Relaxation rate of a birth–death process with pairwise autocatalysis

A count n = 0, 1, 2, … rises by one at rate b(n) = 8 + 0.1n(n − 1) (inflow + pairwise autocatalysis) and falls by one at rate d(n) = 0.25n(n + 5) + min(n, 5) (recombination with an excess partner + service). Bound the generator's gap Δ, with no cut-off on n.

Bounds are rounded outwards (lower ones down, upper ones up), and the constant B in Hardy's inequality is rounded up. Percentages come from the printed bounds.

For any observable f, the differences f(n+1) − f(n) decay under a tridiagonal matrix whose row n is −d(n), a(n) = b(n) + d(n+1), −b(n+1). Constants drop out, so its lowest level is Δ. A positive trial vector with successive ratios v(n) gives Chen's Barta-type bound Δ ≥ inf κ(n), κ = a(n) − d(n)/v(n−1) − b(n+1)v(n).
With v = 1, κ = 0.3n + 1.5 for n ≥ 5, and runs 2.5, 2.8, 3.1, 3.4, 3.7, 3, …. Its least value is at n = 0, so Δ ≥ 5/2.

From π(n+1)/π(n) = b(n)/d(n+1), the equilibrium π runs 0.054, 0.173, 0.251, 0.229, 0.151, 0.080, 0.037, 0.016, 0.0062, 0.0023, …, with median 3. Hardy's inequality gives Δ ≥ 1/(4B), where B is the largest product of a tail's probability and the resistance Σ1/(πb) between it and the median. From the unrounded π, the largest on each side are 0.227 × 1.21 for n ≤ 1 and 0.142 × 1.23 for n ≥ 5. So Δ ≥ 1/(4 × 0.275) ≥ 0.909.

To force κ ≥ x, take p(n) = b(n+1)v(n) from the pivots p(n) = a(n) − x − b(n)d(n)/p(n−1):
n | b | d | a | p at x = 3.18, rounded down | at 3.19, up
0 | 8 | 0 | 10.5 | 7.32 | 7.31
1 | 8 | 2.5 | 13.5 | 7.587 | 7.575
2 | 8.2 | 5.5 | 17.2 | 8.075 | 8.057
3 | 8.6 | 9 | 21.6 | 8.834 | 8.804
4 | 9.2 | 13 | 26.7 | 9.981 | 9.926
5 | 10 | 17.5 | 31.5 | 10.78 | 10.68
6 | 11 | 21.5 | 37 | 11.88 | 11.67
7 | 12.2 | 26 | 43.2 | 13.31 | 12.83
8 | 13.6 | 31 | 50.1 | 15.24 | 14.05
9 | 15.2 | 36.5 | 57.7 | – | 15.03
10 | 17 | 42.5 | 66 | – | 14.74
11 | 19 | 49 | 75 | – | 8.649
12 | 21.2 | 56 | 84.7 | – | −55.75
As p(8) ≥ b(9), continue with v = 1. Then κ(9 + j) − 3.18 ≥ 0.3j + 1.02 ≥ 0, so Δ ≥ 3.18. The pivot −55.75 shows that a finite block has a level at or below 3.19, so Δ ≤ 3.19.

The same two tests, with x optimized:
pivots kept | tail v | Δ ≥ | Δ ≤ | width over the best upper bound | seconds
2 | 1 | 2.72 | 7.29 | 143% | 0.03
5 | 51/50 | 3.123 | 3.97 | 27% | 0.03
7 | 1 | 3.168 | 3.42 | 7.9% | 0.03
10 | 1 | 3.1844 | 3.209 | 0.77% | 0.03
12 | 1 | 3.18629 | 3.1904 | 0.13% | 0.02
15 | 1 | 3.18664 | 3.18686 | 0.0069% | 0.03
17 | 1 | 3.18665 | 3.18669 | 0.0013% | 0.03

So 3.18665 ≤ Δ ≤ 3.18669, a width of 0.0013% of the upper bound. Hardy reaches 29% of that bound, and v = 1 reaches 78%. The test function n has ⟨b⟩/Var n ≈ 8.77/2.74, about 1.00 times that bound (uncertified).